A one-dimensional cluster ABC with contact forces

The real line holds one particle A of mass 2, one particle B of mass 3 and one particle C of mass 2. H = Σpᵢ²/2mᵢ + Σgᵢⱼδ(xᵢ − xⱼ) over three pairs (ħ = 1), where g(AB) = 1, g(AC) = −3 and g(BC) = −2. Is ABC stable, and where is the bottom E of its spectrum?

Decimal bounds, including those on the margin of stability, are rounded outwards (lower ones down, upper ones up). Percentages come from the printed bounds.

A pair of reduced mass μ has the cusp exp(−κ|x|), with κ = −μg: κ(AB) = −1 × 6/5 = −6/5, κ(AC) = 3 × 1 = 3 and κ(BC) = 2 × 6/5 = 12/5. So AC is bound at −½ × 3 × 3 = −9/2 and BC is bound at −½ × 12/5 × 2 = −12/5.

Hall–Post: the internal kinetic energy is the sum of the pairs' relative ones with weights (mᵢ + mⱼ)/7, and each weight divides that pair's energy. Dropping the AB repulsion leaves E ≥ −(9/2)/(4/7) − (12/5)/(5/7) = −2247/200 = −11.2350.

Barta: E is at least the least Hψ/ψ of any positive ψ. The product ψ of the three cusps cancels every δ, and decays in each gap at the rate a = Σκ of the pairs spanning it. With vᵢ = −∂ᵢ ln ψ/mᵢ, the three orderings up to reflection have
ordering | a | v | Hψ/ψ = −Σ½mv² | probability
ABC | 9/5, 27/5 | −9/10, −6/5, 27/10 | −81/100 − 54/25 − 729/100 = −513/50 | 1/7
ACB | 9/5, 6/5 | −9/10, 3/10, 2/5 | −81/100 − 9/100 − 6/25 = −57/50 | 9/14
BAC | 6/5, 27/5 | −2/5, −21/10, 27/10 | −6/25 − 441/100 − 729/100 = −597/50 | 3/14
The least value, in BAC, proves E ≥ −597/50 = −11.9400. The probabilities go as 1/Πa, and averaging gives E ≤ −333/70 ≤ −4.7571.

The v need not be a gradient. Squaring ∂ᵢ + mᵢvᵢ proves E ≥ −max Σ½mv² whenever the separation speeds of two neighbours, before and after their exchange, add up to at least −2g: −2 for AB, 6 for AC and 4 for BC. The optimum rounds to this, with v reversed and negated in mirror images.
ordering | v | Σ½mv²
ABC | −0.46, −1.1, 2.11 | 6.4787
ACB | −2.08, 0.36, 1.15 | 6.43975
BAC | −0.24, −1.6, 1.96 | 6.488
In BAC, for instance, BA has −1.36 − 0.64 = −2 with ABC and AC has 3.56 + 2.44 = 6 with BCA. Hence E ≥ −6.488.

For an upper bound, let the rate in a gap depend freely on the two groups that it separates: a = 2.9 for A–BC, 2 for B–AC and 4.8 for C–AB.
ordering | probability | v | Σ½mv² | contacts Σga
ABC | 0.2062 | −1.45, −19/30, 2.4 | 8.464 | 2.9 − 9.6 = −6.7
ACB | 0.4948 | −1.45, 0.45, 2/3 | 2.972 | −8.7 − 4 = −12.7
BAC | 0.2990 | −2/3, −1.4, 2.4 | 8.387 | 2 − 14.4 = −12.4
The unrounded entries give E ≤ −5.6501, and sums of 3, 8 and 24 such functions give −5.7677, −5.8580 and −5.8734 (0.73 s).

Against E ≤ −5.8734, relative gaps are 91% for Hall–Post, 103% for Barta and 10% for the unrounded v, whose bound is −6.4687 (9 ms). Dropping the AB repulsion lowers that to −7.465. Uncertified, the optimum's multipliers (and the trial state) give probability 0.346 (0.448) to ACB, 0.370 (0.320) to BAC and 0.284 (0.232) to ABC, while ⟨δ⟩ is 0.52 (1.07) for AB, 2.89 (2.86) for AC and 2.39 (2.11) for BC.

Thresholds are −9/2 for B + AC, −12/5 for A + BC and 0 for C + AB. So ABC is stable, by at least 1.3734 and at most 1.9687, against B + AC.